One electron on the bare nuclei of C₂H₅FS (SMILES CC(F)S)

The 9 nuclei of C₂H₅FS are fixed by this idealized Z-matrix, in bohr and degrees:
C1
C2 C1 2.85
F3 C2 2.55 C1 108
S4 C2 3.4 C1 111 F3 120
H5 C1 2.05 C2 111 F3 −60
H6 C1 2.05 C2 110 F3 60
H7 C1 2.05 C2 112 F3 180
H8 C2 2.05 C1 111 H5 −175
H9 S4 2.55 C2 95 C1 −70
One nonrelativistic electron in ℝ³ has H = −½Δ − Σ Zᵢ/rᵢ in atomic units. We enclose the deepest levels of this ion, C₂H₅FS⁴¹⁺.

Bounds are rounded outwards (lower ones down, upper ones up). Percentages come from the printed numbers.

Near a nucleus Z, the other 8 attract by Φ + U₁ + U₂ + …, where the multipole Uₗ has the angular mean square (Mₗrˡ)²/(2l+1), so M₁ is the field. Its 1s level should be near e = −Z²/2 − Φ. Distances are shown rounded, but all sums use them unrounded.
F3: Φ = 6/4.37 + 6/2.55 + 16/4.88 + 1/4.90 + 1/4.87 + 1/6.17 + 1/3.67 + 1/4.92 ≈ 8.049, so e ≈ −48.549. The fields, 0.92 from C2, 0.67 from S4, 0.31 from C1, 0.074 from H8 and 4 more, combine to M₁ = 1.87; M₂ = 0.464 and M₃ = 0.142.
S4: Φ = 6/5.16 + 6/3.4 + 9/4.88 + 1/5.54 + 1/6.98 + 1/5.57 + 1/4.58 + 1/2.55 ≈ 5.884, so e ≈ −133.884. The fields, 0.52 from C2, 0.38 from F3, 0.23 from C1, 0.15 from H9 and 4 more, combine to M₁ = 1.18; M₂ = 0.218 and M₃ = 0.060.

Cutting space into disjoint balls and their exterior, with Neumann conditions, lowers every level. For a nucleus alone in a ball of radius d, the slopes of hydrogen's regular s and p solutions at Zd give floors, in units of Z²: S (d = 1) has its first two levels above −0.501×256 and −0.126×256; F (d = 1.1) has its first two levels above −0.501×81 and −0.142×81; C (d = 0.7) has no level under −0.522×36; H (d = 0.6) has no level under −2.557. In S4's ball the others attract by at most Σ Z/(distance − 1) ≈ 6/4.16 + 6/2.4 + 9/3.88 + 1/4.54 + 1/5.98 + 1/4.57 + 1/3.58 + 1/1.55, which rounds up to 7.8. The exterior's potential is harmonic, so it is lowest on some ball's surface. For each ball, here are that attraction, the floors under its first two levels, and the floor under the potential on its surface.
ball | others | first | second | surface
C1 | 11.6 | −30.4 | – | −20.2
C2 | 15.5 | −34.3 | – | −24.1
F3 | 11.6 | −52.2 | −23.2 | −19.8
S4 | 7.8 | −136.1 | −40.1 | −23.8
H9 (the worst H) | 13.9 | −16.5 | – | −15.6
So at most 2 levels lie under ρ = −40.1, set by S4's second level, and the ground energy is at least −136.1, against −882 for the united atom. The balls tried give no ρ a full hartree above the 1s levels of C, so those aren't enclosed.

With that count, Temple's lower bound lies about σ²/(−40.1 − e) under the energy of a trial function with variance σ². A plain 1s has σ² ≈ M₁²/Z² + 9M₂²/2Z⁴ + 45M₃²/Z⁶. The factor 1 + Σ Uₗ(1/(lZ²) + r/((l+1)Z)), over l ≤ L, cancels those multipoles and gains about 9M₁²/4Z⁴ + 15M₂²/2Z⁶ + 525M₃²/8Z⁸.
F3: σ² ≈ 1.87²/81 + 0.464²/1458 + 0.142²/11810 ≈ 0.043, and with every remainder bounded it is at most 0.044, costing 0.044/8.45 = 0.0052. Polarizing gains 0.0012 + 3.0×10⁻⁶ + 3.1×10⁻⁸, and leaves σ² ≤ 0.00022, 1.4×10⁻⁵, 1.1×10⁻⁵ for L = 1, 2, 3.
S4: σ² ≈ 1.18²/256 + 0.218²/14564 + 0.060²/372827 ≈ 0.0054, and with every remainder bounded it is at most 0.0055, costing 0.0055/93.8 = 5.9×10⁻⁵. Polarizing gains 4.8×10⁻⁵ + 2.1×10⁻⁸ + 5.5×10⁻¹¹, and leaves σ² ≤ 3.6×10⁻⁶, 2.7×10⁻⁸, 1.7×10⁻⁸ for L = 1, 2, 3.

Lehmann's method treats the 2 functions together: if (H−λ)(H−ρ) is negative on the span of m of them, m levels lie between λ and ρ. Terms between sites are bounded by Cauchy–Schwarz. This and Ritz's upper bounds take 0.2 s of interval arithmetic. The table has each level's enclosure without polarization, its widths before rounding as L grows, and the best enclosure.
level | near | L=0 | widths at L=1, 2, 3 | best | width/Φ
1 | S4 | [−133.884513, −133.884454] | 4×10⁻⁸, 3×10⁻¹⁰, 2×10⁻¹⁰ | [−133.884502287, −133.884502286] | 2×10⁻⁸%
2 | F3 | [−48.5541, −48.5489] | 2×10⁻⁵, 1×10⁻⁶, 1×10⁻⁶ | [−48.550111, −48.550109] | 2×10⁻⁵%

To more digits F3's e is in [−48.5489111, −48.5489110], so level 2 lies between 0.00119 and 0.00120 below it. The balls' −136.1 was 1.7% too low.